Pairing of 93 active spin-½ atoms in shells of an isotropic three-dimensional trap: quasi-spin bounds

The model keeps six levels at ε = 0, 1, 2, 3, 4, 5 (in model units), with room for 1, 3, 6, 10, 15, 21 time-reversed pairs. Of the 93 spin-½ atoms, one in level 2 stays unpaired (seniority 1), and its fixed energy 1 is left out. With p_j pairs in level j, and S₊ = Σ S_j₊ creating a pair in any state,
H = 2 p₂ + 4 p₃ + 6 p₄ + 8 p₅ + 10 p₆ − G S₊S₋, G = 0.5.
Bound the lowest energy E in this sector.

Bounds are rounded outwards (lower ones down, upper ones up), and the terms that go into them to the safe side. Gaps come from the printed numbers, unless stated otherwise.

Blocking leaves Ω = 1, 2, 6, 10, 15, 21 places for 46 pairs. The levels are quasi-spins 1/2, 1, 3, 5, 15/2, 21/2, with S_j₊S_j₋ = p_j(Ω_j − p_j + 1). The Fermi sea p = (1, 2, 6, 10, 15, 12) gives E ≤ 328 − 0.5·(1·1 + 2·1 + 6·1 + 10·1 + 15·1 + 12·10) = 251. The total quasi-spin is ≤ 55/2, so its Casimir gives S₊S₋ ≤ 46·10 = 460 and E ≥ 328 − 0.5·460 = 98. The state φ that attains 460 fills each level to 46/55, and has energy (46/55)·418 − 230 ≤ 119.6.

Cauchy–Schwarz. Here the hole ordering S₊S₋ = S₋S₊ + 37 does better. With weights w = 0.017, 0.037, 0.116, 0.174, 0.262, 0.394 of sum 1, S₋S₊ ≤ Σ S_j₋S_j₊/w_j, so H ≥ Σ f_j(p_j) − 18.5 with convex f_j:
f₁ = −(0.5/0.017)(p + 1)(1 − p), increments 29.4
f₂ = 2 p − (0.5/0.037)(p + 1)(2 − p), increments 2.0, 29.0
f₃ = 4 p − (0.5/0.116)(p + 1)(6 − p), increments −13.2, −4.6, 4.0, 12.6, 21.2, 29.9
f₄ = 6 p − (0.5/0.174)(p + 1)(10 − p), increments −17.0, −11.2, −5.5, 0.3, …, 34.7
f₅ = 8 p − (0.5/0.262)(p + 1)(15 − p), increments −16.8, −13.0, −9.2, −5.4, …, 36.6
f₆ = 10 p − (0.5/0.394)(p + 1)(21 − p), increments −14.1, −11.6, −9.0, −6.5, …, 36.6
The 46 smallest increments end at 29.0 (next: 29.0) and give p = (0, 2, 5, 9, 13, 17), so E ≥ −29.42 + 4 − 5.87 + 25.26 + 50.56 + 78.62 − 18.5 ≥ 104.6.

Schur complement. The state φ draws 46 of 55 places without replacement, so its energy variance is (46·9/54)·[3524/55 − (418/55)²] ≤ 48.4. Orthogonal to φ the quasi-spin is ≤ 53/2, so S₊S₋ ≤ 45·9 and H ≥ 328 − 0.5·405 = 125.5. The lower root of (119.6 − E)(125.5 − E) = 48.4 gives E ≥ 114.99.

Two-level pieces. Write H as a sum of five pieces, each with one step of the spectrum and a share of G, so that E is at least the sum of their minima. With q pairs above level k, a piece is tridiagonal in q, for two quasi-spins that Perron–Frobenius makes maximal.
k | piece | quasi-spins | q | lowest ≥
1 | 2 q − 0.015 S₊S₋ | 1/2, 27 | 45 to 46 | 83.19
2 | 2 q − 0.05 S₊S₋ | 3/2, 26 | 43 to 46 | 63.59
3 | 2 q − 0.11 S₊S₋ | 9/2, 23 | 37 to 46 | 25.75
4 | 2 q − 0.155 S₊S₋ | 19/2, 18 | 27 to 36 | −11.86
5 | 2 q − 0.17 S₊S₋ | 17, 21/2 | 12 to 21 | −43.88
Piece 1 has diagonal (83.235, 85.79) and off-diagonal −0.015·(√414). Shifted by −83.19, its pivots are 0.0450, 0.53 > 0.
Piece 2 has diagonal (64.35, 68, 71.85, 75.9) and off-diagonal −0.05·(√1188, √1440, √966). Shifted by −63.59, its pivots are 0.760, 0.502, 1.09, 10 > 0.
Summing all five, E ≥ 116.79.

Barta. No off-diagonal element of H is positive, so E is at least the least local energy Hψ/ψ of any ψ > 0. With the amplitude Π x_j^p_j on each placement of the 46 pairs, Hψ/ψ = Σ 2ε_j p_j − G[46 + (Σ p_j/x_j)(Σ (Ω_j − p_j) x_j)]. For x = 1, 0.9431, 0.8865, 0.8297, 0.7731, 0.7164, the five lowest of the 854 fillings p and the highest are
(1, 2, 6, 10, 6, 21): 346 − 0.5·(46 + 59.0156·6.9579) ≥ 117.687
(1, 2, 0, 7, 15, 21): 376 − 0.5·(46 + 60.2731·7.8081) ≥ 117.690
(1, 2, 6, 1, 15, 21): 364 − 0.5·(46 + 59.8098·7.4673) ≥ 117.691
(1, 0, 0, 9, 15, 21): 384 − 0.5·(46 + 60.563·8.0349) ≥ 117.691
(0, 0, 0, 10, 15, 21): 390 − 0.5·(46 + 60.7682·8.2052) ≥ 117.692
(0, 0, 6, 10, 15, 15): 354 − 0.5·(46 + 59.1612·7.1846) ≥ 118.475
So E ≥ 117.687.

The projected BCS state (S₁₊ + 0.94 S₂₊ + 0.88 S₃₊ + 0.82 S₄₊ + 0.77 S₅₊ + 0.71 S₆₊)⁴⁶|blocked⟩/46! has a squared norm of about 0.492, the t⁴⁶ coefficient of (1 + t) (1 + 0.8836 t)² (1 + 0.7744 t)⁶ (1 + 0.6724 t)¹⁰ (1 + 0.5929 t)¹⁵ (1 + 0.5041 t)²¹. It has ⟨p⟩ ≈ 0.896, 1.77, 5.22, 8.53, 12.5, 17.1 and, from unrounded values, Σ 2ε_j⟨p_j⟩ ≤ 346.3872 and ⟨S₊S₋⟩ ≥ 456.8883, so E ≤ 346.3872 − 0.5·456.8883 ≤ 117.944. Barta's least and greatest local energies Hψ/ψ for a converged ψ > 0 (854 components, 30 ms) give 117.940 ≤ E ≤ 117.941, with ⟨p⟩ ≈ 0.896, 1.77, 5.22, 8.54, 12.5, 17.1. That upper bound is a gain of 133.059 on the sea, of which this projected state misses 0.0023%.

The column G = 0.5 gives the gap from each lower bound above to 117.941, as a share of that gain. The other two use their own gains, and retuned, unrounded bounds.
method | G = 0.125 | G = 0.5 | G = 2 | time
Casimir | 72% | 15% | 3.6% | <1 ms
Cauchy–Schwarz | 10% | 10% | 9.8% | 0.2 s
Schur | 53% | 2.2% | 0.019% | <1 ms
two-level pieces | 9.2% | 0.87% | 0.057% | 0.2 s
Barta | 2.7% | 0.19% | 0.012% | 50 ms